An off-centre donor in a parabolic wire

The confinement has ω_x = 0.25 and ω_y = 0.25. In effective atomic units and without spin, H = ½p² + 0.03125(x − 0.5)² + 0.03125y² − 1/r. Enclose E, the lowest level with even parity under y → −y and even parity under z → −z, in the 3D continuum.

Bounds, including intermediate ones, are rounded outwards (lower ones down, upper ones up). Gaps and percentages come from the printed numbers.

Expanded, H = H₀ − 1/r with H₀ = ½p² + 0.03125ρ² − 0.03125x + 0.0078125, where ρ² = x² + y². Its normal modes have Ω = 0.25 along x; Ω = 0.25 along y, and motion along z is free. So its spectrum in the sector starts at E₀ = 0.25.

Dropping the harmonic terms leaves the Coulomb level n = 1, so E ≥ −1/2. Giving 0.47p² to the attraction puts its level n = 1 at −0.5/0.94. Then H₀ − 0.47p² starts at 0.25·√0.06 ≥ 0.0612. Together, E ≥ −0.4708. From above, the trial function e^(−λr) with nℓ, abs(m) = 1s, 0 has ⟨H⟩ = 0.5λ² − λ + 0.0078125 + 0.0625/λ², and λ = 1.1 gives E ≤ −0.4355.

To prove E ≥ ε, show that H − ε has no negative eigenvalue. For a share t of the kinetic energy, write H − ε = [t(p² + λ²)/2 − 1/r] + W. The bracket is diagonal in the Sturmians, which are Coulomb functions with the common exponent λ and ⟨1/r⟩ = 1. Its entries are tλn − 1, with n = radial nodes + ℓ + 1, so only the first few are negative. If W ≥ 0, then W ≥ WP(PWP)⁻¹PW for any projector P (Aronszajn), and with P on a few Sturmians that leaves a finite matrix. For one function φ, with w = ⟨s, Wφ⟩ on each Sturmian s, the determinant changes sign, so that one negative eigenvalue is lifted, if ⟨φ, Wφ⟩ + Σw²/(tλn − 1) < 0. Sturmians left out of a table have w = 0.

Take t = 0.777, λ = 1.2 and ε = −0.442. Then H₀ − 0.3885p² starts at 0.25·√0.223 ≥ 0.11805. That is at least ε + tλ²/2 = 0.11744, so W ≥ 0. For the single Sturmian φ with nℓ, abs(m) = 1s, 0,
  Wφ = [0.2676/r − 0.2701875 + 0.03125ρ² − 0.03125x]φ.
The table has each operator's element between s and φ at λ = 1. By scaling, w is their sum with the weights −0.2701875/1.2 ≈ −0.22516, 0.03125/1.2³ ≈ 0.018084 and −0.03125/1.2² ≈ −0.021701, plus 0.2676 for s = φ.
s (nℓ, abs(m)) | overlap | ρ² | x | w | tλn − 1 | w²/(tλn − 1)
1s, 0 | 1 | 2 | 0 | 0.07861 | −0.0676 | −0.09141
2s, 0 | −√2/2 | −3√2 | 0 | 0.08249 | 0.8648 | 0.007868
2p, 1 | 0 | 0 | −√2 | 0.03069 | 0.8648 | 0.001089
3s, 0 | 0 | 2√3 | 0 | 0.06264 | 1.7972 | 0.002183
3p, 1 | 0 | 0 | √2/2 | −0.01534 | 1.7972 | 1.3e-4
3d, 0 | 0 | −√6 | 0 | −0.04430 | 1.7972 | 0.001092
4s, 0 | 0 | −1 | 0 | −0.01808 | 2.7296 | 1.2e-4
4d, 0 | 0 | 1 | 0 | 0.01808 | 2.7296 | 1.2e-4
The last column and ⟨φ, Wφ⟩ = 0.07861 add up to −2.0e-4 < 0. That lifts the bracket's only negative entry, so E ≥ −0.442.

Now P takes all Sturmians with n ≤ N. The upper bound is Rayleigh–Ritz's in the same shells, with its own λ, and both are checked in interval arithmetic.
N | functions | λ | t | lower | upper | gap/binding | seconds, given λ
1 | 1 | 1.2 | 0.777 | −0.4419 | −0.4355 | 0.0093 | 0.02
2 | 3 | 1 | 0.969 | −0.44096 | −0.4386 | 0.0034 | 0.02
3 | 7 | 1.2 | 0.776 | −0.440621 | −0.44031 | 4.5e-4 | 0.03
5 | 22 | 1.2 | 0.77 | −0.4405617 | −0.4405517 | 1.4e-5 | 0.02
7 | 50 | 1.5 | 0.54 | −0.44055734 | −0.44055664 | 1.0e-6 | 0.02
10 | 125 | 1.5 | 0.54 | −0.4405569495 | −0.4405569450 | 6.5e-9 | 0.09
The binding energy obeys 0.6905569450 ≤ E₀ − E ≤ 0.6905569495, and relative gaps use its lower end. The earlier lower bounds fall short of the best upper one by 8.6% (free atom), 4.4% (shared kinetic energy) and 0.21% (one-function projection). For a host like InAs (mass 0.023, permittivity 15) the energy unit is 2.78 meV, so this level lies about 1.92 meV below E₀.

Perturbation theory from −1/2 adds 9/128 at first order, and −0.01400 (ℓ = 0), −0.002197 (ℓ = 1) and −5/1536 (ℓ = 2) at second order. Its total, −0.44914, is below the best lower bound by 1.2% of the binding energy.

Keeping only the lowest angular momenta, at N = 5 and the same λ, with t searched afresh:
max ℓ | its weight in ψ at N = 10 (uncertified) | lower | upper
0 | 0.9965 | −0.44086 | −0.4381
1 | 0.0019 | −0.44068 | −0.4393
2 | 0.0015 | −0.4405641 | −0.440526
3 | 1.3e-5 | −0.4405624 | −0.440539

The best Ritz function's moments (uncertified), with the first trial's in brackets, are ⟨1/r⟩ ≈ 1.08 (1.10), ⟨x²⟩ ≈ 0.758 (0.826), ⟨y²⟩ ≈ 0.748 (0.826), ⟨z²⟩ ≈ 0.878 (0.826) and ⟨x⟩ ≈ 0.0744 (0).

Varying a factor on the confining frequencies:
factor | E₀ | binding at least | at most
0.3 | 0.075 | 0.56881 | 0.56882
0.7 | 0.175 | 0.64376 | 0.64383
1 | 0.25 | 0.69055 | 0.69056
1.4 | 0.35 | 0.74372 | 0.74373

The sector's lowest level of H + gx is concave in g, and its slope is the mean ⟨x⟩. So the chords between lower bounds at ±g and E ≤ −0.4405569450 enclose that mean.
g | lower at g | lower at −g | mean ≥ | ≤
0.009 | −0.4399845164 | −0.4413251317 | 0.063 | 0.086
0.0009 | −0.4404909370 | −0.4406249188 | 0.0733 | 0.0756
0.00009 | −0.4405502602 | −0.4405636583 | 0.07427 | 0.07460